A trapped particle with a non-parabolic dispersion

(a) A particle in two dimensions has the energy K + r², with ħ = 1 and K = p⁴/4 − p²/2, where p is the size of its momentum. Enclose its lowest level, written E₀.
(b) As in (a), with K = 2p⁴ − p²/2.
(c) As in (a), with K = 9p⁴ − p²/2.

Bounds are rounded outwards (lower ones down, upper ones up). Gaps and percentages come from the rounded numbers as printed.

(a) In momentum space the trap acts as the kinetic energy and K as the potential. Renaming p as r gives H = −∇² + V. Here V = r⁴/4 − r²/2. The ground state has no node, so work among radial states. Here ∇²ψ = ψ″ + ψ′/r, with weight r.

For real W(r), integrating ‖ψ′ + Wψ‖² by parts gives H = A†A + U, with A = d/dr + W and U = V + div W − W², where div W = W′ + W/r (it is enough to treat ψ that vanish near r = 0). As A†A ≥ 0, E₀ ≥ inf U, and a number lies under U if the difference can be written with no negative term.

With W = ar, U = r⁴/4 − (a² + 1/2)r² + 2a, and inf U is largest near a = 0.589. For W = r/2,
  div W = 1 and W² = r²/4
  U = r⁴/4 − 3r²/4 + 1
  U − 7/16 = r⁴/4 − 3r²/4 + 9/16 = (1/4)(r² − 3/2)² ≥ 0
so E₀ ≥ 7/16 > 0.437.

Upper bound. The mean energy of any trial state is at least E₀. The state ψ = e^(−ar²/2) has ⟨rⁿ⁺²⟩/⟨rⁿ⟩ = (n + 2)/(2a), and kinetic energy a. So ⟨H⟩ = a + 1/(2a²) − 1/(2a), which has a minimum near a = 0.835, and a = 3/4 gives E₀ ≤ 3/4 + 8/9 − 2/3 = 35/36 < 0.973.

A more flexible state does better. Take ψ = (1 + r²/2)φ with φ = e^(−5r²/8), so that ψ′/φ = −5r³/8 − r/4. Averaging over the normalized φ², ⟨rⁿ⁺²⟩/⟨rⁿ⟩ = 2(n + 2)/5, so ⟨r²⟩ = 4/5, ⟨r⁴⟩ = 32/25, ⟨r⁶⟩ = 384/125 and ⟨r⁸⟩ = 6144/625. Then
  norm = ⟨r⁴/4 + r² + 1⟩ = 8/25 + 4/5 + 1 = 53/25
  kinetic = ⟨25r⁶/64 + 5r⁴/16 + r²/16⟩ = 6/5 + 2/5 + 1/20 = 33/20
  potential = ⟨r⁸/16 + r⁶/8 − r⁴/4 − r²/2⟩ = 384/625 + 48/125 − 8/25 − 2/5 = 174/625
and E₀ ≤ (33/20 + 174/625)/(53/25) = 4821/5300 < 0.910.

So 0.437 ≤ E₀ ≤ 0.910, a gap of 41% of the zero-point energy (1.15). Numerically (uncertified) E₀ ≈ 0.9022. On the same scale the lower bound misses it by 40%, and the upper bounds 0.973 and 0.910 by 6.2% and 0.68%.

(b) Here V = 2r⁴ − r²/2.

With W = ar, U = 2r⁴ − (a² + 1/2)r² + 2a, and inf U is largest near a = 1.48. For W = 3r/2,
  div W = 3 and W² = 9r²/4
  U = 2r⁴ − 11r²/4 + 3
  U − 41/20 = 2r⁴ − 11r²/4 + 19/20 = 2(r² − 11/16)² + 3/640 ≥ 0
so E₀ ≥ 41/20 = 2.05.

With W = br² + ar, U = (2 − b²)r⁴ − 2abr³ − (a² + 1/2)r² + 3br + 2a, and inf U is largest near a = 1.22 and b = 0.541. For W = 11r²/20 + 5r/4,
  div W = 33r/20 + 5/2 and W² = 121r⁴/400 + 11r³/8 + 25r²/16
  U = 679r⁴/400 − 11r³/8 − 33r²/16 + 33r/20 + 5/2
  U − 19/8 = r(r − 1)²(679r/400 + 101/50) + (7/25)(r − 37/56)² + 31/11200 ≥ 0
so E₀ ≥ 19/8 = 2.375.

Upper bound. The state ψ = e^(−ar²/2) has ⟨rⁿ⁺²⟩/⟨rⁿ⟩ = (n + 2)/(2a), and kinetic energy a. So ⟨H⟩ = a + 4/a² − 1/(2a), which has a minimum near a = 1.92, and a = 2 gives E₀ ≤ 2 + 1 − 1/4 = 11/4 = 2.75.

A more flexible state does better. Take ψ = (1 + 4r²/5)φ with φ = e^(−7r²/5), so that ψ′/φ = −56r³/25 − 6r/5. Averaging over the normalized φ², ⟨rⁿ⁺²⟩/⟨rⁿ⟩ = 5(n + 2)/28, so ⟨r²⟩ = 5/14, ⟨r⁴⟩ = 25/98, ⟨r⁶⟩ = 375/1372 and ⟨r⁸⟩ = 1875/4802. Then
  norm = ⟨16r⁴/25 + 8r²/5 + 1⟩ = 8/49 + 4/7 + 1 = 85/49
  kinetic = ⟨3136r⁶/625 + 672r⁴/125 + 36r²/25⟩ = 48/35 + 48/35 + 18/35 = 114/35
  potential = ⟨32r⁸/25 + 72r⁶/25 + 6r⁴/5 − r²/2⟩ = 1200/2401 + 270/343 + 15/49 − 5/28 = 13585/9604
and E₀ ≤ (114/35 + 13585/9604)/(85/49) < 2.6931.

So 2.3750 ≤ E₀ ≤ 2.6931, a gap of 12% of the zero-point energy (2.72). Numerically (uncertified) E₀ ≈ 2.68935. On the same scale the lower bounds 2.0500 and 2.3750 miss it by 24% and 12%, and the upper bounds 2.7500 and 2.6931 by 2.2% and 0.14%.

(c) Here V = 9r⁴ − r²/2.

With W = ar, U = 9r⁴ − (a² + 1/2)r² + 2a, and inf U is largest near a = 2.56. For W = 5r/2,
  div W = 5 and W² = 25r²/4
  U = 9r⁴ − 27r²/4 + 5
  U − 239/64 = 9r⁴ − 27r²/4 + 81/64 = 9(r² − 3/8)² ≥ 0
so E₀ ≥ 239/64 > 3.7343.

With W = br² + ar, U = (9 − b²)r⁴ − 2abr³ − (a² + 1/2)r² + 3br + 2a, and inf U is largest near a = 2.17 and b = 1.09. For W = r² + 11r/5,
  div W = 3r + 22/5 and W² = r⁴ + 22r³/5 + 121r²/25
  U = 8r⁴ − 22r³/5 − 267r²/50 + 3r + 22/5
  U − 17/4 = 8r⁴ − 22r³/5 − 267r²/50 + 3r + 3/20 = (r − 7/10)²(8r² + 34r/5 + 13/50) + 4r/125 + 113/5000 ≥ 0
so E₀ ≥ 17/4 = 4.25.

With W = kr² + br + a, U = (9 − k²)r⁴ − 2bkr³ − (2ak + b² + 1/2)r² + (3k − 2ab)r + 2b − a² + a/r, and inf U is largest near a = 0.146, b = 1.50 and k = 1.86. For W = 11r²/6 + 3r/2 + 7/48,
  div W = 11r/2 + 3 + 7/(48r) and W² = 121r⁴/36 + 11r³/2 + 401r²/144 + 7r/16 + 49/2304
  U = 203r⁴/36 − 11r³/2 − 473r²/144 + 81r/16 + 6863/2304 + 7/(48r)
  r(U − 2611/576) = 203r⁵/36 − 11r⁴/2 − 473r³/144 + 81r²/16 − 3581r/2304 + 7/48 = (r − 3/4)²[(r − 1/4)²(203r/36 + 31237/15552) + (58619/15552)(r − 55/292)²] + 91r³/1728 + 109r²/3456 ≥ 0
so E₀ ≥ 2611/576 > 4.5329.

Upper bound. The state ψ = e^(−ar²/2) has ⟨rⁿ⁺²⟩/⟨rⁿ⟩ = (n + 2)/(2a), and kinetic energy a. So ⟨H⟩ = a + 18/a² − 1/(2a), which has a minimum near a = 3.25, and a = 3 gives E₀ ≤ 3 + 2 − 1/6 = 29/6 < 4.8334.

A more flexible state does better. Take ψ = (1 + 7r²/5)φ with φ = e^(−12r²/5), so that ψ′/φ = −168r³/25 − 2r. Averaging over the normalized φ², ⟨rⁿ⁺²⟩/⟨rⁿ⟩ = 5(n + 2)/48, so ⟨r²⟩ = 5/24, ⟨r⁴⟩ = 25/288, ⟨r⁶⟩ = 125/2304 and ⟨r⁸⟩ = 625/13824. Then
  norm = ⟨49r⁴/25 + 14r²/5 + 1⟩ = 49/288 + 7/12 + 1 = 505/288
  kinetic = ⟨28224r⁶/625 + 672r⁴/25 + 4r²⟩ = 49/20 + 7/3 + 5/6 = 337/60
  potential = ⟨441r⁸/25 + 1211r⁶/50 + 38r⁴/5 − r²/2⟩ = 1225/1536 + 6055/4608 + 95/144 − 5/48 = 6145/2304
and E₀ ≤ (337/60 + 6145/2304)/(505/288) = 95429/20200 < 4.7243.

So 4.5329 ≤ E₀ ≤ 4.7243, a gap of 4.0% of the zero-point energy (4.73). Numerically (uncertified) E₀ ≈ 4.71945. On the same scale the lower bounds 3.7343, 4.2500 and 4.5329 miss it by 21%, 9.9% and 3.9%, and the upper bounds 4.8334 and 4.7243 by 2.4% and 0.10%.